Order of two Bloch levels at k = (1, 0, 1/2) in a base-centred orthorhombic lattice with space group Cmme

A particle in the infinite continuum has H = −∇² + V, with

V = 0.1 C₁ + 0.1 C₂
C₁ = cos z
C₂ = cos x sin y sin 2z

The coordinates are the phases bᵢ·r of the conventional cell's reciprocal basis, so ∇² = ∂x² + 1.5∂y² + 0.5∂z², with energies in units of ħ²b₁²/2m. Reciprocal vectors G = (h, j, l) have integer entries with h + j even, and |G|² = h² + 1.5j² + 0.5l².

At Bloch vector k = (1, 0, 1/2), sector A is even under (x, y, z) → (−x, y, z), and odd under (x + π, −y, z) and (x + π, y, −z). Sector B is even under (−x + π, y, −z) and (−x, y, z), and odd under (x + π, −y, z). Bound their lowest levels, E_A and E_B, and Δ = E_B − E_A.

Bounds are rounded outwards (lower ones down, upper ones up). Percentages, and bounds on Δ for this V, come from the printed numbers.

Term by term V ≥ −(0.1×1 + 0.1×1) = −0.2, and subdividing the cell proves V ≥ v = −0.177.

Sector A has symmetrized waves of kinetic energy 1.125, 1.625, 2.125, …, of which eleven are needed.

function | kinetic energy t | mean square
f₁ = cos x cos(z/2) | 1.125 | 1/4
f₂ = sin y sin(z/2) | 1.625 | 1/4
f₃ = cos x cos(3z/2) | 2.125 | 1/4
f₄ = sin y sin(3z/2) | 2.625 | 1/4
f₅ = cos x cos(5z/2) | 4.125 | 1/4
f₆ = sin y sin(5z/2) | 4.625 | 1/4
f₇ = cos 2x sin y sin(z/2) | 5.625 | 1/8
f₈ = cos 2x sin y sin(3z/2) | 6.625 | 1/8
f₉ = sin y sin(7z/2) | 7.625 | 1/4
f₁₀ = cos 2x sin y sin(5z/2) | 8.625 | 1/8
f₁₁ = cos 2x sin y sin(7z/2) | 11.625 | 1/8

C₁f₁ = (1/2) f₁ + (1/2) f₃
C₂f₁ = (1/4) f₄ + (1/4) f₆ + (1/4) f₈ + (1/4) f₁₀
Vf₁ = 0.05 f₁ + 0.05 f₃ + 0.025 f₄ + 0.025 f₆ + 0.025 f₈ + 0.025 f₁₀
C₁f₃ = (1/2) f₁ + (1/2) f₅
C₂f₃ = (1/4) f₂ + (1/4) f₇ + (1/4) f₉ + (1/4) f₁₁
Vf₃ = 0.05 f₁ + 0.025 f₂ + 0.05 f₅ + 0.025 f₇ + 0.025 f₉ + 0.025 f₁₁

So f₁ has energy θ = 1.125 + 0.05 = 1.175, and squared couplings (after normalization) w₃ = 0.05² = 0.0025, w₄ = 0.025² = 0.000625, w₆ = 0.025² = 0.000625, w₈ = 0.025²/2 = 0.0003125 and w₁₀ = 0.025²/2 = 0.0003125. Orthogonal to f₁ and f₃, H ≥ t + v ≥ 1.625 − 0.177 = 1.448. So E = 1.1715 is a lower bound if the Schur complement of H − E on f₁ and f₃ is nonnegative. Each other function lowers that by at most the product of its couplings over t + v − E, which leaves 1/4 × [[a, b], [b, c]], with
a = 0.0035 − 0.000625/1.2765 − 0.000625/3.2765 − 0.0003125/5.2765 − 0.0003125/7.2765 ≥ 0.00271
c = 0.9535 − 0.000625/0.2765 − 0.0025/2.7765 − 0.0003125/4.2765 − 0.000625/6.2765 − 0.0003125/10.2765 ≥ 0.95013
b = 0.05
As a > 0 and ac ≥ b², E_A ≥ 1.1715. From above, f₁ + u f₃ has energy (1.175 + 0.1 u + 2.125 u²)/(1 + u²), and u = −0.052 gives E_A ≤ 1.1724.

Sector B starts at t = 1.125, 1.625, 2.125, …, of which eleven are needed.

function | t | mean square
g₁ = cos x sin(z/2) | 1.125 | 1/4
g₂ = sin y cos(z/2) | 1.625 | 1/4
g₃ = cos x sin(3z/2) | 2.125 | 1/4
g₄ = sin y cos(3z/2) | 2.625 | 1/4
g₅ = cos x sin(5z/2) | 4.125 | 1/4
g₆ = sin y cos(5z/2) | 4.625 | 1/4
g₇ = cos 2x sin y cos(z/2) | 5.625 | 1/8
g₈ = cos 2x sin y cos(3z/2) | 6.625 | 1/8
g₉ = sin y cos(7z/2) | 7.625 | 1/4
g₁₀ = cos 2x sin y cos(5z/2) | 8.625 | 1/8
g₁₁ = cos 2x sin y cos(7z/2) | 11.625 | 1/8

C₁g₁ = −(1/2) g₁ + (1/2) g₃
C₂g₁ = (1/4) g₄ − (1/4) g₆ + (1/4) g₈ − (1/4) g₁₀
Vg₁ = −0.05 g₁ + 0.05 g₃ + 0.025 g₄ − 0.025 g₆ + 0.025 g₈ − 0.025 g₁₀
C₁g₃ = (1/2) g₁ + (1/2) g₅
C₂g₃ = (1/4) g₂ + (1/4) g₇ − (1/4) g₉ − (1/4) g₁₁
Vg₃ = 0.05 g₁ + 0.025 g₂ + 0.05 g₅ + 0.025 g₇ − 0.025 g₉ − 0.025 g₁₁

Here θ = 1.125 − 0.05 = 1.075, and w₃ = 0.05² = 0.0025, w₄ = 0.025² = 0.000625, w₆ = 0.025² = 0.000625, w₈ = 0.025²/2 = 0.0003125 and w₁₀ = 0.025²/2 = 0.0003125. Keeping g₁ and g₃, with E = 1.0718 below 1.625 − 0.177:
a = 0.0032 − 0.000625/1.3762 − 0.000625/3.3762 − 0.0003125/5.3762 − 0.0003125/7.3762 ≥ 0.00246
c = 1.0532 − 0.000625/0.3762 − 0.0025/2.8762 − 0.0003125/4.3762 − 0.000625/6.3762 − 0.0003125/10.3762 ≥ 1.05046
b = 0.05
As a > 0 and ac ≥ b², E_B ≥ 1.0718. From above, g₁ + u g₃ has energy (1.075 + 0.1 u + 2.125 u²)/(1 + u²), and u = −0.048 gives E_B ≤ 1.0727.

So far −0.1006 ≤ Δ ≤ −0.0988, which already puts B lower. Now let P project on a sector's n functions of least kinetic energy, listed above or not. Ritz's upper bound ignores the rest. Schur's lower bound keeps the couplings to them, but lowers V to −0.177 among them. Aronszajn's lowers W = V + 0.177 ≥ 0 to WP(PWP)⁻¹PW, and also bounds the second level, which Temple's inequality needs.

sector | n | Ritz (upper) | Schur | Aronszajn | Temple | (upper − best lower)/splitting | time
A | 1 | 1.1750 | 1.1710 | 1.1710 | 1.1589 | 4.0% | 5 ms
A | 3 | 1.17238 | 1.17157 | 1.17159 | 1.16763 | 0.79% | 4 ms
A | 7 | 1.17177 | 1.17166 | 1.17166 | 1.17019 | 0.11% | 4 ms
A | 16 | 1.17166527 | 1.17166513 | 1.17166513 | 1.17166201 | 0.00014% | 5 ms
B | 1 | 1.0750 | 1.0714 | 1.0715 | 1.0632 | 3.5% | 4 ms
B | 3 | 1.07263 | 1.07187 | 1.07188 | 1.06946 | 0.75% | 4 ms
B | 7 | 1.07203 | 1.07192 | 1.07192 | 1.07097 | 0.11% | 3 ms
B | 16 | 1.07192861 | 1.07192850 | 1.07192850 | 1.07192673 | 0.00011% | 5 ms

Hence −0.09973677 ≤ Δ ≤ −0.09973652, and B is lower.

First-order perturbation theory gives Δ = −0.1. Second order gives 1.175 − 0.0025/1 − 0.000625/1.5 − 0.000625/3.5 − 0.0003125/5.5 − 0.0003125/7.5 ≈ 1.171806 for A, which is provably too high, by about 0.14% of |Δ|. For B it gives 1.075 − 0.0025/1 − 0.000625/1.5 − 0.000625/3.5 − 0.0003125/5.5 − 0.0003125/7.5 ≈ 1.071806, which is provably too low, by about 0.12% of |Δ|.

By Hellmann–Feynman, ⟨C⟩ is a level's slope in that term's amplitude. The means in the converged states are uncertified, and the last column is proved.

term | mean in f₁ | in state A | in g₁ | in state B | Δ without the term
C₁ | 1/2 | 0.45 | −1/2 | −0.55 | [−0.000001, 0.000001]
C₂ | 0 | −0.01 | 0 | −0.01 | [−0.0998, −0.0997]